Anticommuting sets for the transverse-field Ising model on a tree of six sites

Each site has a spin ½ with Pauli matrices X, Y, Z, and a string is a product of these. Enclose the lowest eigenvalue E₀ of
  (a) H = 2Z₁Z₂ + 2Z₂Z₃ + Z₂Z₄ + 2Z₄Z₅ + 2Z₄Z₆ − X₁ − 2X₂ − X₃ − 2X₄ − X₅ − X₆
  (b) H = −2Z₁Z₂ − 2Z₂Z₃ − 2Z₂Z₄ − 2Z₄Z₅ − 2Z₄Z₆ − 5X₁ − 5X₂ − 5X₃ − 5X₄ − 5X₅ − 5X₆

Bounds are rounded outwards (lower ones down, upper ones up). Percentages come from the rounded numbers as printed.

(a) Giving each term its own lowest eigenvalue, E₀ ≥ −17. These terms anticommute:
  Z₁Z₂ with X₁, X₂
  Z₂Z₃ with X₂, X₃
  Z₂Z₄ with X₂, X₄
  Z₄Z₅ with X₄, X₅
  Z₄Z₆ with X₄, X₆
A sum Σ aP of mutually anticommuting strings squares to Σ a², so it is at least −√(Σ a²). Splitting the terms into such groups,
  −2X₂ + 2Z₁Z₂ ≥ −√(4 + 4) = −2√2
  −X₃ + 2Z₂Z₃ ≥ −√(1 + 4) = −√5
  −2X₄ + 2Z₄Z₅ ≥ −√(4 + 4) = −2√2
  −X₆ + 2Z₄Z₆ ≥ −√(1 + 4) = −√5
  −X₁ + Z₂Z₄ − X₅ ≥ −3 (term by term)
and E₀ ≥ −3 − 4√2 − 2√5 ≥ −13.1290.

Putting a = ⟨P⟩ gives Σ⟨P⟩² ≤ 1 on any such set. These inequalities can be added with weights, even where the sets overlap. The weighted sets
  4 × {Z₁Z₂, X₁}
  3 × {Z₁Z₂, X₂}
  3 × {Z₂Z₃, X₂}
  4 × {Z₂Z₃, X₃}
  2 × {Z₂Z₄, X₂}
  2 × {Z₂Z₄, X₄}
  3 × {Z₄Z₅, X₄}
  4 × {Z₄Z₅, X₅}
  3 × {Z₄Z₆, X₄}
  4 × {Z₄Z₆, X₆}
add up to 7⟨Z₁Z₂⟩² + 7⟨Z₂Z₃⟩² + 4⟨Z₂Z₄⟩² + 7⟨Z₄Z₅⟩² + 7⟨Z₄Z₆⟩² + 4⟨X₁⟩² + 8⟨X₂⟩² + 4⟨X₃⟩² + 8⟨X₄⟩² + 4⟨X₅⟩² + 4⟨X₆⟩² ≤ 32. By Cauchy–Schwarz, with each squared coupling divided by its coefficient in that sum,
  ⟨H⟩² ≤ 32·(4/7 + 4/7 + 1/4 + 4/7 + 4/7 + 1/4 + 4/8 + 1/4 + 4/8 + 1/4 + 1/4) = 1016/7,
so E₀ ≥ −12.0476.

For an upper bound, take these blocks side by side (unnormalized, with Z = 1 on ↑):
  4|↑⟩ + |↓⟩ on site 1, with ⟨X₁⟩ = 8/17, ⟨Z₁⟩ = 15/17
  |↑⟩ + 5|↓⟩ on site 2, with ⟨X₂⟩ = 5/13, ⟨Z₂⟩ = −12/13
  4|↑⟩ + |↓⟩ on site 3, with ⟨X₃⟩ = 8/17, ⟨Z₃⟩ = 15/17
  5|↑⟩ + |↓⟩ on site 4, with ⟨X₄⟩ = 5/13, ⟨Z₄⟩ = 12/13
  |↑⟩ + 4|↓⟩ on site 5, with ⟨X₅⟩ = 8/17, ⟨Z₅⟩ = −15/17
  |↑⟩ + 4|↓⟩ on site 6, with ⟨X₆⟩ = 8/17, ⟨Z₆⟩ = −15/17
A term's mean is the product of its parts' means in the blocks. This gives ⟨H⟩ = 2·(15/17)·(−12/13) + 2·(−12/13)·(15/17) + (−12/13)·(12/13) + 2·(12/13)·(−15/17) + 2·(12/13)·(−15/17) − 8/17 − 2·(5/13) − 8/17 − 2·(5/13) − 8/17 − 8/17 ≤ −10.7887.

Hence −12.0476 ≤ E₀ ≤ −10.7887, a gap of 12% of the trial energy's depth below the spectrum's mean (at 0). Numerically (uncertified) E₀ ≈ −11.0770, so the lower bound has 77% of the slack. In the numerical ground state the sets have Σ⟨P⟩² ≈ 0.93, 0.81, 0.81, 0.93, 0.66, 0.66, 0.81, 0.93, 0.81, 0.93. Equality in the bound would need, among other things, ⟨X₂⟩ ≈ 0.66, ⟨X₄⟩ ≈ 0.66 and ⟨Z₁Z₂⟩ ≈ −0.76, where that state has 0.54, 0.54 and −0.72.

(b) Term by term, E₀ ≥ −40. Grouping the terms,
  −5X₂ − 2Z₁Z₂ ≥ −√(25 + 4) = −√29
  −5X₃ − 2Z₂Z₃ ≥ −√(25 + 4) = −√29
  −5X₄ − 2Z₂Z₄ ≥ −√(25 + 4) = −√29
  −5X₅ − 2Z₄Z₅ ≥ −√(25 + 4) = −√29
  −5X₆ − 2Z₄Z₆ ≥ −√(25 + 4) = −√29
  −5X₁ ≥ −5
and E₀ ≥ −5 − 5√29 ≥ −31.9259.

The weighted sets
  4 × {Z₁Z₂, X₁}
  1 × {Z₁Z₂, X₂}
  1 × {Z₂Z₃, X₂}
  4 × {Z₂Z₃, X₃}
  2 × {Z₂Z₄, X₂}
  2 × {Z₂Z₄, X₄}
  1 × {Z₄Z₅, X₄}
  4 × {Z₄Z₅, X₅}
  1 × {Z₄Z₆, X₄}
  4 × {Z₄Z₆, X₆}
add up to 5⟨Z₁Z₂⟩² + 5⟨Z₂Z₃⟩² + 4⟨Z₂Z₄⟩² + 5⟨Z₄Z₅⟩² + 5⟨Z₄Z₆⟩² + 4⟨X₁⟩² + 4⟨X₂⟩² + 4⟨X₃⟩² + 4⟨X₄⟩² + 4⟨X₅⟩² + 4⟨X₆⟩² ≤ 24. By Cauchy–Schwarz,
  ⟨H⟩² ≤ 24·(4/5 + 4/5 + 4/4 + 4/5 + 4/5 + 25/4 + 25/4 + 25/4 + 25/4 + 25/4 + 25/4) = 5004/5,
so E₀ ≥ −31.6355.

For an upper bound, take these blocks side by side:
  6|↑↑↑⟩ + 5|↑↑↓⟩ + 4|↑↓↑⟩ + 5|↑↓↓⟩ + 5|↓↑↑⟩ + 4|↓↑↓⟩ + 5|↓↓↑⟩ + 6|↓↓↓⟩ on sites 1, 2 and 3, with ⟨X₁⟩ = ⟨X₃⟩ = 50/51, ⟨X₂⟩ = 49/51, ⟨Z₂⟩ = 0, ⟨Z₁Z₂⟩ = ⟨Z₂Z₃⟩ = 10/51
  6|↑↑↑⟩ + 5|↑↑↓⟩ + 5|↑↓↑⟩ + 4|↑↓↓⟩ + 4|↓↑↑⟩ + 5|↓↑↓⟩ + 5|↓↓↑⟩ + 6|↓↓↓⟩ on sites 4, 5 and 6, with ⟨X₄⟩ = 49/51, ⟨Z₄⟩ = 0, ⟨X₅⟩ = ⟨X₆⟩ = 50/51, ⟨Z₄Z₅⟩ = ⟨Z₄Z₆⟩ = 10/51
This gives ⟨H⟩ = −2·(10/51) − 2·(10/51) − 2·(10/51) − 2·(10/51) − 5·(50/51) − 5·(49/51) − 5·(50/51) − 5·(49/51) − 5·(50/51) − 5·(50/51) = −1570/51 ≤ −30.7843.

Hence −31.6355 ≤ E₀ ≤ −30.7843, a gap of 2.8% of the trial energy's depth below the spectrum's mean (at 0). Numerically E₀ ≈ −31.0141, so the lower bound has 73% of the slack. In the ground state the sets have Σ⟨P⟩² ≈ 1.00, 0.92, 0.92, 1.00, 0.93, 0.93, 0.92, 1.00, 0.92, 1.00. Equality in the bound would need, among other things, ⟨Z₂Z₄⟩ ≈ 0.38, ⟨Z₁Z₂⟩ ≈ 0.30 and ⟨Z₂Z₃⟩ ≈ 0.30, where that state has 0.21, 0.20 and 0.20.